A ground-state mean from energy bounds: a compass model in a field on an infinite chain of period four

Each site has a spin ½ with Pauli matrices X, Y, Z, and a string is a product of these. H is the sum of h over all shifts of the site numbers by multiples of 4. Its ground-state energy is e₀ for each copy of h. Enclose ⟨O⟩ in any ground state that those shifts leave unchanged, for
  (a) h = −3X₁X₂ − 4Z₂Z₃ − 3X₃X₄ − 4Z₄Z₅ − 2X₁ − X₂ − 2X₃ − X₄
    O = Z₄Z₅
  (b) h = −Z₁Z₂ − X₂X₃ − Z₃Z₄ − X₄X₅ − X₁ − X₂ − X₃ − X₄
    O = X₁ + X₂ + X₃ + X₄
  (c) h = −2Z₁Z₂ − 2X₂X₃ + 2Z₃Z₄ − 3X₄X₅ − X₁ − 2X₂ − X₃ − X₄
    O = X₁ + X₂ + X₃ + X₄

Bounds are rounded outwards (lower ones down, upper ones up). Percentages come from the rounded numbers as printed.

(a) For an upper bound, take these blocks side by side (unnormalized, with Z = 1 on ↑), repeated every four sites:
  3|↑↑⟩ + 2|↑↓⟩ + 2|↓↑⟩ + 3|↓↓⟩ on sites 2 and 3, with ⟨X₂⟩ = ⟨X₃⟩ = 12/13, ⟨Z₂Z₃⟩ = 5/13
  3|↑↑⟩ + 2|↑↓⟩ + 2|↓↑⟩ + 3|↓↓⟩ on sites 4 and 5, with ⟨X₄⟩ = ⟨X₅⟩ = 12/13, ⟨Z₄Z₅⟩ = 5/13
A term's mean is the product of its parts' means in the blocks. This gives ⟨h⟩ = −3·(12/13)·(12/13) − 4·(5/13) − 3·(12/13)·(12/13) − 4·(5/13) − 2·(12/13) − 12/13 − 2·(12/13) − 12/13 = −2320/169 ≤ −13.7278.

From here on, consider only states that H's shifts leave unchanged, so that a string and its shifts have the same mean. If K = h + λO has ⟨K⟩ ≥ L in every such state, then in a ground state λ⟨O⟩ is at least L minus the trial energy.

For λ = 3, K = −3X₁X₂ − 4Z₂Z₃ − 3X₃X₄ − Z₄Z₅ − 2X₁ − X₂ − 2X₃ − X₄. On any set of mutually anticommuting strings P, Σ⟨P⟩² ≤ 1, because the operator Σ⟨P⟩P has the mean Σ⟨P⟩² and squares to that same number. These inequalities can be added with weights. The weighted sets
  3 × {X₁X₂, Z₂Z₃}
  1 × {Z₂Z₃, X₂}
  2 × {Z₂Z₃, X₃}
  3 × {Z₂Z₃, X₃X₄}
  1 × {Z₄Z₅, X₄}
  2 × {Z₄Z₅, X₅}
add up to 3⟨X₁X₂⟩² + 9⟨Z₂Z₃⟩² + 3⟨X₃X₄⟩² + 3⟨Z₄Z₅⟩² + 2⟨X₁⟩² + ⟨X₂⟩² + 2⟨X₃⟩² + ⟨X₄⟩² ≤ 12. By Cauchy–Schwarz, with each squared coupling divided by its coefficient in that sum,
  ⟨K⟩² ≤ 12·(9/3 + 16/9 + 9/3 + 1/3 + 4/2 + 1 + 4/2 + 1) = 508/3,
so ⟨O⟩ ≥ (−√(508/3) + 13.7278)/3 ≥ 0.238.

For λ = −4, K = −3X₁X₂ − 4Z₂Z₃ − 3X₃X₄ − 8Z₄Z₅ − 2X₁ − X₂ − 2X₃ − X₄. The weighted sets
  1 × {X₁X₂, Z₂Z₃}
  1 × {Z₂Z₃, X₂}
  2 × {Z₂Z₃, X₃}
  3 × {X₃X₄, Z₄Z₅}
  1 × {Z₄Z₅, X₄}
  2 × {Z₄Z₅, X₅}
  2 × {Z₄Z₅, X₅X₆}
add up to 3⟨X₁X₂⟩² + 4⟨Z₂Z₃⟩² + 3⟨X₃X₄⟩² + 8⟨Z₄Z₅⟩² + 2⟨X₁⟩² + ⟨X₂⟩² + 2⟨X₃⟩² + ⟨X₄⟩² ≤ 12. By Cauchy–Schwarz,
  ⟨K⟩² ≤ 12·(9/3 + 16/4 + 9/3 + 64/8 + 4/2 + 1 + 4/2 + 1) = 288,
so ⟨O⟩ ≤ (√288 − 13.7278)/4 ≤ 0.811.

Hence 0.238 ≤ ⟨O⟩ ≤ 0.811, which is 29% of [−1, 1]. Numerically (uncertified, on a ring of 12 sites) ⟨O⟩ ≈ 0.440.

(b) For an upper bound, take these blocks side by side, repeated every four sites:
  4|↑↑⟩ + 3|↑↓⟩ + 3|↓↑⟩ + 4|↓↓⟩ on sites 1 and 2, with ⟨X₁⟩ = ⟨X₂⟩ = 24/25, ⟨Z₁Z₂⟩ = 7/25
  4|↑↑⟩ + 3|↑↓⟩ + 3|↓↑⟩ + 4|↓↓⟩ on sites 3 and 4, with ⟨X₃⟩ = ⟨X₄⟩ = 24/25, ⟨Z₃Z₄⟩ = 7/25
This gives ⟨h⟩ = −7/25 − (24/25)·(24/25) − 7/25 − (24/25)·(24/25) − 24/25 − 24/25 − 24/25 − 24/25 = −6.2432.

For λ = 1/2, K = −Z₁Z₂ − X₂X₃ − Z₃Z₄ − X₄X₅ − (1/2)X₁ − (1/2)X₂ − (1/2)X₃ − (1/2)X₄. The weighted sets
  1 × {Z₁Z₂, X₁}
  1 × {Z₁Z₂, X₂}
  2 × {Z₁Z₂, X₂X₃}
  1 × {Z₃Z₄, X₃}
  1 × {Z₃Z₄, X₄}
  2 × {Z₃Z₄, X₄X₅}
add up to 4⟨Z₁Z₂⟩² + 2⟨X₂X₃⟩² + 4⟨Z₃Z₄⟩² + 2⟨X₄X₅⟩² + ⟨X₁⟩² + ⟨X₂⟩² + ⟨X₃⟩² + ⟨X₄⟩² ≤ 8. By Cauchy–Schwarz,
  ⟨K⟩² ≤ 8·(1/4 + 1/2 + 1/4 + 1/2 + (1/4)/1 + (1/4)/1 + (1/4)/1 + (1/4)/1) = 20,
so ⟨O⟩ ≥ (−√20 + 6.2432)/(1/2) ≥ 3.542.

For λ = −3/2, K = −Z₁Z₂ − X₂X₃ − Z₃Z₄ − X₄X₅ − (5/2)X₁ − (5/2)X₂ − (5/2)X₃ − (5/2)X₄. The weighted sets
  5 × {Z₁Z₂, X₁}
  5 × {Z₁Z₂, X₂}
  2 × {Z₁Z₂, X₂X₃}
  5 × {Z₃Z₄, X₃}
  5 × {Z₃Z₄, X₄}
  2 × {Z₃Z₄, X₄X₅}
add up to 12⟨Z₁Z₂⟩² + 2⟨X₂X₃⟩² + 12⟨Z₃Z₄⟩² + 2⟨X₄X₅⟩² + 5⟨X₁⟩² + 5⟨X₂⟩² + 5⟨X₃⟩² + 5⟨X₄⟩² ≤ 24. By Cauchy–Schwarz,
  ⟨K⟩² ≤ 24·(1/12 + 1/2 + 1/12 + 1/2 + (25/4)/5 + (25/4)/5 + (25/4)/5 + (25/4)/5) = 148,
so ⟨O⟩ ≤ (√148 − 6.2432)/(3/2) ≤ 3.949.

Hence 3.542 ≤ ⟨O⟩ ≤ 3.949, which is 5.1% of [−4, 4]. Numerically ⟨O⟩ ≈ 3.875.

(c) For an upper bound, start from the state with X₁ = X₂ = X₃ = X₄ = 1, repeated every four sites. With c = cos θ and s = sin θ, U = exp(iθG/2) has U†PU = cP + i·sPG if P anticommutes with G. Apply U, with all its repeats, in turn for
  G = Z₃Y₄, c₁ = 24/25, s₁ = −7/25
  G = Z₁Y₂, c₂ = 24/25, s₂ = 7/25
Only products of the fixed strings have nonzero means in the starting state, so ⟨Z₁Z₂⟩ = s₂ = 7/25, ⟨X₂X₃⟩ = ⟨X₄X₅⟩ = c₁c₂ = 576/625, ⟨Z₃Z₄⟩ = s₁ = −7/25, ⟨X₁⟩ = ⟨X₂⟩ = c₂ = 24/25, ⟨X₃⟩ = ⟨X₄⟩ = c₁ = 24/25. This gives ⟨h⟩ = −2·(7/25) − 2·(576/625) + 2·(−7/25) − 3·(576/625) − 24/25 − 2·(24/25) − 24/25 − 24/25 = −10.528.

For λ = 1, K = −2Z₁Z₂ − 2X₂X₃ + 2Z₃Z₄ − 3X₄X₅ − X₂. The weighted sets
  1 × {Z₁Z₂, X₂}
  2 × {Z₁Z₂, X₂X₃}
  3 × {Z₃Z₄, X₄X₅}
add up to 3⟨Z₁Z₂⟩² + 2⟨X₂X₃⟩² + 3⟨Z₃Z₄⟩² + 3⟨X₄X₅⟩² + ⟨X₂⟩² ≤ 6. By Cauchy–Schwarz,
  ⟨K⟩² ≤ 6·(4/3 + 4/2 + 4/3 + 9/3 + 1) = 52,
so ⟨O⟩ ≥ (−√52 + 10.528) ≥ 3.316.

For λ = −3, K = −2Z₁Z₂ − 2X₂X₃ + 2Z₃Z₄ − 3X₄X₅ − 4X₁ − 5X₂ − 4X₃ − 4X₄. The weighted sets
  4 × {Z₁Z₂, X₁}
  5 × {Z₁Z₂, X₂}
  2 × {Z₁Z₂, X₂X₃}
  4 × {Z₃Z₄, X₃}
  4 × {Z₃Z₄, X₄}
  3 × {Z₃Z₄, X₄X₅}
add up to 11⟨Z₁Z₂⟩² + 2⟨X₂X₃⟩² + 11⟨Z₃Z₄⟩² + 3⟨X₄X₅⟩² + 4⟨X₁⟩² + 5⟨X₂⟩² + 4⟨X₃⟩² + 4⟨X₄⟩² ≤ 22. By Cauchy–Schwarz,
  ⟨K⟩² ≤ 22·(4/11 + 4/2 + 4/11 + 9/3 + 16/4 + 25/5 + 16/4 + 16/4) = 500,
so ⟨O⟩ ≤ (√500 − 10.528)/3 ≤ 3.945.

Hence 3.316 ≤ ⟨O⟩ ≤ 3.945, which is 7.9% of [−4, 4]. Numerically ⟨O⟩ ≈ 3.852.